Making a bootstrap see the offset charge of a loop of three Josephson junctions

Superconducting islands 1 and 2 and the ground, 0, are joined by the junctions 1–0 (area 0.5), 1–2 (area 0.75, flux phase π) and 2–0. A junction of the default area, 1, has capacitance C and Josephson energy 1, in units of e²/2C. A further capacitance 0.5C joins 1–2. H = 4(n − g)ᵀc⁻¹(n − g) + V, where c is the capacitance matrix in units of C, nⱼ = −i ∂/∂φⱼ counts Cooper pairs, with no cut-off, the offset charges are g = (0.3, 0.75), and
  V = −0.5 cos φ₁ − cos φ₂ + 0.75 cos(φ₁ − φ₂).
Bound the ground energy E₀.

Bounds, including those on the charging energy, ε and the shift, are rounded outwards (lower ones down, upper ones up). Gaps and percentages come from the printed numbers.

Here c = [1.75, −1.25; −1.25, 2.25], so the charging energy at g = 0 is (72n₁² + 80n₁n₂ + 56n₂²)/19. With the offsets it is (3600n₁² + 4000n₁n₂ + 2800n₂² − 5160n₁ − 5400n₂ + 2799)/950. With uⱼ = exp(iφⱼ), n − g has the same commutators as n, so squares alone can't prove more than the ground energy at g = 0. But charges are integers, which makes each of these products P nonnegative:
  n₁(n₁ − 1), n₂(n₂ − 1), (n₁ + n₂ − 1)(n₁ + n₂ − 2), (n₁ − n₂)(n₁ − n₂ + 1)

Subtracting
  1.1n₁(n₁ − 1)
leaves the charging energy (2555n₁² + 4000n₁n₂ + 2800n₂² − 4115n₁ − 5400n₂ + 2799)/950, which is at least 0.1901 for all real n. Its offset can only raise the energy, so E₀ ≥ 0.1901 + min ε, where ε is the local energy of any exp F under (511n₁² + 800n₁n₂ + 560n₂²)/190 + V. Take
  F = 0.11 cos φ₁ + 0.26 cos φ₂ − 0.32 cos(φ₁ − φ₂)
  ∂₁F = −0.11 sin φ₁ + 0.32 sin(φ₁ − φ₂)
  ∂₂F = −0.26 sin φ₂ − 0.32 sin(φ₁ − φ₂)
  ε = (−717895 − 509560 cos φ₁ − 809856 cos φ₂ + 61831 cos 2φ₁ + 228800 cos(φ₁ + φ₂) + 886800 cos(φ₁ − φ₂) + 378560 cos 2φ₂ − 78144 cos(2φ₁ − φ₂) − 266240 cos(φ₁ − 2φ₂) + 277504 cos(2φ₁ − 2φ₂))/3800000
A sum of squares proves ε ≥ −0.45, so E₀ ≥ −0.2599. On the charge states (−1, 2), (0, 0), (0, 1), (0, 2), (1, 0),
  H = [3959/950, 0, 0.375, −0.25, 0; 0, 2799/950, −0.5, 0, −0.25; 0.375, −0.5, 199/950, −0.5, 0.375; −0.25, 0, −0.5, 3199/950, 0; 0, −0.25, 0.375, 0, 1239/950],
and the vector (−0.08, 0.15, 1, 0.14, −0.25) gives E₀ ≤ −0.056.

Level L imposes ⟨O†O⟩ ≥ 0 on products of up to L of V's exponentials, or up to L − 1 and one charge, and ⟨O†PO⟩ ≥ 0 on products of up to L − 1. The duals are checked exactly. The gap is the distance to the best upper bound, relative to the shift E₀(g) − E₀(0) ≈ 0.181.

L | free moments | lower bound without P | with P | gap | seconds
1 | 20 | −0.40 | −0.256 | 1.0 | 0.02
2 | 98 | −0.2553 | −0.0753 | 0.023 | 0.3
3 | 248 | −0.252621 | −0.071269 | 2.8×10⁻⁴ | 8

A trial state with all |nⱼ| ≤ 15 gives E₀ ≤ −0.071218. At g = 0, the last bound without P and a similar trial state put E₀(0) in [−0.252621, −0.252585], so the shift lies in [0.181316, 0.181403]. At level 2 the heaviest term with P is about 1.2 O†PO, with P = n₁(n₁ − 1) and O ≈ 1 + 0.1u₂⁻¹ + 0.1u₁⁻¹u₂, rounded to tenths and without any smaller terms.

kept at level 2 (selected cases) | lower bound | part of the full gain
no P | −0.2553 | 0%
only ⟨P⟩ ≥ 0 | −0.1167 | 77.0%
only single islands' P | −0.0753 | 100%
only P = n₁(n₁ − 1) | −0.0761 | 99.6%
only P = n₂(n₂ − 1) | −0.1659 | 49.7%
only P = (n₁ + n₂ − 1)(n₁ + n₂ − 2) | −0.2500 | 2.9%
everything | −0.0753 | 100%

The last optimum without P has ⟨n⟩ = g, and its least ⟨P⟩ is ⟨n₁(n₁ − 1)⟩ = −0.18, which no integer charge allows.

As the first offset varies, with the products P shifted to follow it:

g₁ | E₀, from level 2 and a trial state
0 | [−0.1093, −0.1041]
0.2 | [−0.1500, −0.1456]
0.4 | [0.0587, 0.0633]
0.6 | [0.384, 0.400]
0.8 | [0.1586, 0.1633]